A spin-5 Bose gas with collision energies 0, 0, 7, 5, 1, 4: bounds for all particle numbers

N bosons of spin f = 5 share one spatial mode, so each has 11 states. With n_F the number of pairs of total spin F = 0, 2, 4, 6, 8, 10,
H = 7 n₄ + 5 n₆ + n₈ + 4 n₁₀.
Bound the ground-state energy E_N for every N, and the energy per pair e = lim 2E_N/N².

Bounds are rounded outwards (lower ones down, upper ones up), and the certificate's constant and x_F terms down. Gaps and percentages come from the printed numbers.

The energy per pair is linear in the fractions x_F of pairs with each F, and any condensate bounds it from above. In one Zeeman state the x_F are squared Clebsch–Gordan coefficients, and the energies are about 4 for |5⟩, 2.579 for |4⟩, 3.572 for |3⟩, 4.302 for |2⟩, 3.314 for |1⟩ and 3.149 for |0⟩. The lowest has x = (0, 0, 0, 0, 9/19, 10/19). Among all superpositions of two Zeeman states, the following have the two lowest interior minima. The state √p |4⟩ + √(1 − p) |−3⟩ has at most (49/19) p² + (5768/1615) (1 − p)² + 4.9704 p(1 − p), which is at most 2.572 at p = 0.921. The state √p |3⟩ + √(1 − p) |−1⟩ has at most (5768/1615) p² + 3.3136 (1 − p)² + 4.1036 p(1 − p), which is at most 2.742 at p = 0.454. Varying all 11 amplitudes gives e ≤ 2.572, with x ≈ (0, 0.05013, 0, 0.06834, 0.43211, 0.44942).

For k = 1, …, 10, the rank-k multipole's square, N + 2 Σ R_k(F) n_F with the 6j symbol R_k(F) = 11{5 5 F; 5 5 k}, isn't negative. So G_k = Σ R_k(F) x_F ≥ −1/(N − 1), which tends to 0. Minimizing over the x_F under such conditions bounds e from below. Start from e ≥ 0 at x₀ = 1, and each time impose the violated one that gains most. Only the closest runners-up are named, and bounds come from the unrounded minima.
1. G₃ = (−2730 x₀ − 1232 x₂ + 805 x₄ + 1036 x₆ − 924 x₈ + 900 x₁₀)/2730 is −1 there. Imposing G₃ ≥ 0 gives e ≥ 2.311, at x₂ = 225/533 and x₁₀ = 308/533. In its place, G₁ (which was −1.0) would give 0.818, G₅ (which was −1.0) would give no gain and G₇ (which was −1.0) would give no gain.
2. G₈ = (41990 x₀ − 18734 x₂ + 6460 x₄ + 14611 x₆ + 2001 x₈ + 25 x₁₀)/41990 is −0.188 there. Imposing G₈ ≥ 0 gives e ≥ 2.496, at x₂ ≈ 0.047, x₈ ≈ 0.438 and x₁₀ ≈ 0.515. In its place, G₆ (which was −0.15) would give 2.406.
All 10 now hold. As Σ x_F = 1,
7 x₄ + 5 x₆ + x₈ + 4 x₁₀ ≥ 2.4961 + 4.56 G₃ + 0.983 G₈ + 1.0809 x₀ + 3.008 x₄ + 0.4313 x₆,
so for every N, 2.4961 N(N − 1) − 5.543 N ≤ 2E_N ≤ 2.572 N(N − 1). This certificate is rounded.

Unrounded, the best condensate has, for k ≤ 8, G₁ ≈ 0.40, G₂ ≈ 0.076, G₃ ≈ 0.0052, G₄ ≈ 0.15, G₅ ≈ 0.19, G₆ ≈ 0.13, G₇ ≈ 0.12, G₈ ≈ 0.022. With its energy rounded up to 2.572, the excess of 0.0759 over 2.4961 comes from the certificate's terms (multiplier times value in the unrounded state), led by 0.4313·0.0683 for x₆ (39%), 4.56·0.00522 for G₃ (31%) and 0.983·0.0223 for G₈ (29%). The other 1% is rounding.

Any q of the bosons have at least the q-particle ground energy, so that energy per pair also bounds e. It can be taken for the plain H, or after subtracting the best multiples of the G_k.
q | levels | e ≥, plain | e ≥, with G_k | gap | time
2 | 6 | 0.000 | 2.496 | 8.5% | 1 ms
3 | 18 | 1.414 | 2.502 | 7.8% | 0.1 s
4 | 55 | 1.414 | 2.502 | 7.8% | 0.2 s
6 | 338 | 2.021 | 2.519 | 5.9% | 0.3 s
Gaps are shares of 229/66 − 2.572, the gain over the mean pair energy. So 2.519 ≤ e ≤ 2.572, with the lower bound from the row q = 6, whose own certificate isn't printed. With the energy capped at that upper bound, the linear program proves that the optimal condensate has x₀ ≤ 0.034 and a spin per boson, √(30 G₁), of 2.08 to 4.00.

At finite N, the bounds on E_N are:
N | ≥ (same certificate) | ≥ (linear program at this N) | ≤ (diagonalization) | ≤ (condensate)
5 | 11.1 | 11.3 | 19.3 | 25.8
6 | 20.8 | 20.8 | 30.4 | 38.6
8 | 47.7 | 47.7 | 60.8 | 72.1
9 | 64.9 | 64.9 | 82.0 | 92.6
12 | 131.4 | 131.5 | 155.8 | 169.8